A moment bootstrap for the t–J–V model on a two-dimensional net with triangles, 8-rings and four sites per cell at n = 1/2

Spin-½ electrons move on an infinite two-dimensional lattice with sites A, B, C and D in each cell, and the operators c are projected so that no site is doubly occupied. Each cell's bonds, with the far end's cell offset in brackets, are of four types:
  α: A–B, C–B(1,1)
  β: A–C
  γ: B–D, B–D(0,1)
  δ: B–B(0,1)
Coordination numbers are 2 for A, C and D, and 6 for B.

  H = Σ_bonds [−t T_ij + V n_i n_j + J(S_i·S_j − (1/4) n_i n_j)],

with T_ij = Σ_σ (c†_iσ c_jσ + h.c.), n_i = n_i↑ + n_i↓ and S_i the spin at i. Here t = −1, V = 2 and J = 1.5. There are n = 1/2 electrons per site, or 2 per cell, and e is the ground-state energy per site. Which families of operators raise the lower bound on e most?

Bounds on e are rounded outwards (lower ones down, upper ones up), and a tiny safety margin can shift even round values. Gaps and percentages come from the rounded bounds.

For any operators O_a, the matrix ⟨O_a† O_b⟩ is positive semidefinite. The expectation values (moments) of a ground state averaged over the symmetries of H obey this. So the least energy of all symmetric moments that do, and that have the given density, is a lower bound, which a sum of squares certifies. Sites are named by position, so B10 is site B of cell (1,0). The equations of motion
  [c↑(A00), H] = [c↑(B00) + c↑(C00)] + 1.625 [n(B00) + n(C00)] c↑(A00) + 0.75([S(B00) + S(C00)]·σ c(A00))↑ − 0.5 n(A00) [c↑(B00) + c↑(C00)] + (S(A00)·σ [c(B00) + c(C00)])↑,
  [c↑(B11), H] = [c↑(C00) + c↑(B10) + c↑(A11) + c↑(D11) + c↑(B12) + c↑(D12)] + 1.625 [n(C00) + n(B10) + n(A11) + n(D11) + n(B12) + n(D12)] c↑(B11) + 0.75([S(C00) + S(B10) + S(A11) + S(D11) + S(B12) + S(D12)]·σ c(B11))↑ − 0.5 n(B11) [c↑(C00) + c↑(B10) + c↑(A11) + c↑(D11) + c↑(B12) + c↑(D12)] + (S(B11)·σ [c(C00) + c(B10) + c(A11) + c(D11) + c(B12) + c(D12)])↑,
  [c↑(D01), H] = [c↑(B00) + c↑(B01)] + 1.625 [n(B00) + n(B01)] c↑(D01) + 0.75([S(B00) + S(B01)]·σ c(D01))↑ − 0.5 n(D01) [c↑(B00) + c↑(B01)] + (S(D01)·σ [c(B00) + c(B01)])↑
suggest which O to try, with σ the Pauli matrices.

Positive density matrices on single bonds, kept throughout, give e ≥ −1.5001. At that optimum the amplitudes g = ⟨c†_i↑ c_j↑⟩ around site B have Σg² = 6 × 0.250² ≈ 0.375, above Pauli's limit ⟨n↑⟩(1 − ⟨n↑⟩) = 0.250 × 0.750 ≈ 0.188. Operators are taken from windows: those of radius 0 to 3, counted in bonds, around the sites A00 B00 hold 2, 8, 18 and 36 sites. Taking as O every c_i and c†_i in the largest window gives −0.9022. That optimum has Σg² = 2 × 0.1603² + 2 × 0.1493² + 2 × 0.0654² ≈ 0.105. The site is empty, spin up or spin down with probabilities 0.500, 0.250 and 0.250, and Cauchy–Schwarz limits Σg² to 0.500 × 0.250 ≈ 0.125. With windows of radius 0, 1, 2 and 3 this bound is −1.5001, −0.9418, −0.9112 and −0.9022.

Upper bounds come from trial states. Uncorrelated sites, filled at random, have energy 39/64. A Fermi sea with one fixed spin direction on each site (a net spin of 0.25 per site) gives e ≤ −0.3886. Separate strips holding 11/12 of the bonds, in matrix-product states of bond dimension 50, give e ≤ −0.3435. A gap is the distance from a lower bound to −0.3886, relative to the energy 39/64 + 0.3886 ≈ 0.9980 gained over the uncorrelated sites.

Each round now tries every remaining family and keeps the best. One-site operators fill the window of radius 2, and the others that of radius 1, which has 9 bonds. Here a pair i, j is a bond; l is two bonds from i; ñ_i = n_i − 2/3. Adjoints and all spin components are included. The 5-site ρ is the density matrix of the sites A00 B00 C00 B01 D01. A ground state also has ⟨[H, O]⟩ = 0, which is tried for number-conserving O of low degree whose equation needs no new moments. Each entry is the rise of the rounded lower bound, in percent of the distance 0.5136 from −0.9022 to the upper bound, and 0 stands for anything under 0.05.
family | new moments at first | round 1 | round 2 | round 3 | round 4 | round 5 | round 6
{n_i, S_i, c†_i c_j} | 212 | 49.7 | 12.5 | kept | kept | kept | kept
c_i c_j | 34 | 15.5 | 0 | 0.2 | 0 | 0 | 0
ñ_i c_j | 213 | 37.2 | 7.6 | 1.4 | 3.7 | kept | kept
S_i c_j | 254 | 31.0 | 9.8 | 3.6 | kept | kept | kept
S_i S_j | 40 | 0 | 0 | 1.8 | 0.5 | 0.1 | kept
ñ_i ñ_j | 23 | 0 | 0 | 0.9 | 0.3 | 0 | 0.2
c_i c_l | 79 | 0 | 0 | 0 | 0 | 0 | 0
S_i S_l | 67 | 0 | 0 | 0.8 | 0.2 | 0.1 | 0.3
5-site ρ | 578 | 51.6 | kept | kept | kept | kept | kept
⟨[H, O]⟩ = 0 | 0 | no equations | 0 | 0.1 | 0.1 | 0.1 | 0.2
Once S_i c_j is in, the gain from ñ_i c_j grows from 1.4% to 3.7%. Once {n_i, S_i, c†_i c_j} is in, the gain from S_i S_j grows from 0% to 1.8%. Most of what {n_i, S_i, c†_i c_j} offered in round 1 is also supplied by 5-site ρ. Most of what ñ_i c_j offered in round 1 is also supplied by 5-site ρ.

In the ladder each row adds to those above it. The last columns are some uncertified means at one optimum. Sums and limits use their unrounded values.
added | moments | largest matrix | seconds for this solve alone | lower bound | gap | T_ij on α | T_ij on β | T_ij on γ | n_i n_j on γ | T_ij on δ | Σg² | its Cauchy–Schwarz limit
bonds only | 15 | 2 | <0.1 | −1.5001 | 111% | −1.000 | −1.000 | −1.000 | 0.000 | −1.000 | 0.375 | 0.125
c_i | 102 | 36 | <0.1 | −0.9022 | 51% | −0.641 | −0.870 | −0.597 | 0.000 | −0.262 | 0.105 | 0.125
5-site ρ | 680 | 36 | 0.8 | −0.6370 | 25% | −0.664 | −0.645 | −0.468 | 0.123 | −0.034 | 0.083 | 0.115
{n_i, S_i, c†_i c_j} | 832 | 37 | 1 | −0.5730 | 18% | −0.497 | −0.773 | −0.423 | 0.147 | −0.093 | 0.054 | 0.105
S_i c_j | 1001 | 54 | 0.9 | −0.5543 | 17% | −0.443 | −0.805 | −0.423 | 0.123 | −0.110 | 0.048 | 0.107
ñ_i c_j | 1188 | 72 | 1 | −0.5354 | 15% | −0.415 | −0.834 | −0.427 | 0.121 | −0.090 | 0.045 | 0.106
S_i S_j | 1241 | 72 | 2 | −0.5347 | 15% | −0.415 | −0.835 | −0.427 | 0.121 | −0.090 | 0.045 | 0.105
S_i S_l | 1392 | 72 | 3 | −0.5333 | 14% | −0.415 | −0.834 | −0.430 | 0.121 | −0.088 | 0.046 | 0.105
all the others at once | 1548 | 72 | 4 | −0.5312 | 14% | −0.416 | −0.833 | −0.430 | 0.123 | −0.088 | 0.046 | 0.105

From the bound −0.5333 after round 6, leaving out c_i costs 0.0239; S_i c_j costs 0.0207; ñ_i c_j costs 0.0161; 5-site ρ costs 0.0102; {n_i, S_i, c†_i c_j} costs 0.0034; S_i S_j costs 0.0015; S_i S_l costs 0.0014.

The gap 0.1426 of the best bound splits among the terms of H by the difference of their uncertified means:
term | coefficient per site | mean in the bound | in the best trial state | part of the gap
T_ij on α bonds | 0.5 | −0.4157 | −0.1787 | 0.1185
S_i·S_j on α bonds | 0.75 | −0.0404 | 0.0099 | 0.0377
n_i n_j on α bonds | 0.8125 | 0.0804 | 0.0397 | −0.0331
T_ij on β bonds | 0.25 | −0.8333 | −0.9630 | −0.0324
S_i·S_j on β bonds | 0.375 | −0.0365 | 0.0024 | 0.0146
n_i n_j on β bonds | 13/32 | 0.0717 | 0.0096 | −0.0252
T_ij on γ bonds | 0.5 | −0.4300 | −0.3449 | 0.0426
S_i·S_j on γ bonds | 0.75 | −0.0653 | 0.0149 | 0.0602
n_i n_j on γ bonds | 0.8125 | 0.1232 | 0.0596 | −0.0517
T_ij on δ bonds | 0.25 | −0.0885 | 0.0209 | 0.0274
S_i·S_j on δ bonds | 0.375 | −0.0221 | 0.0023 | 0.0092
n_i n_j on δ bonds | 13/32 | 0.0710 | 0.0093 | −0.0251
These approximate parts add up to 0.1427.

Result: −0.5312 ≤ e ≤ −0.3886, a gap of 14%.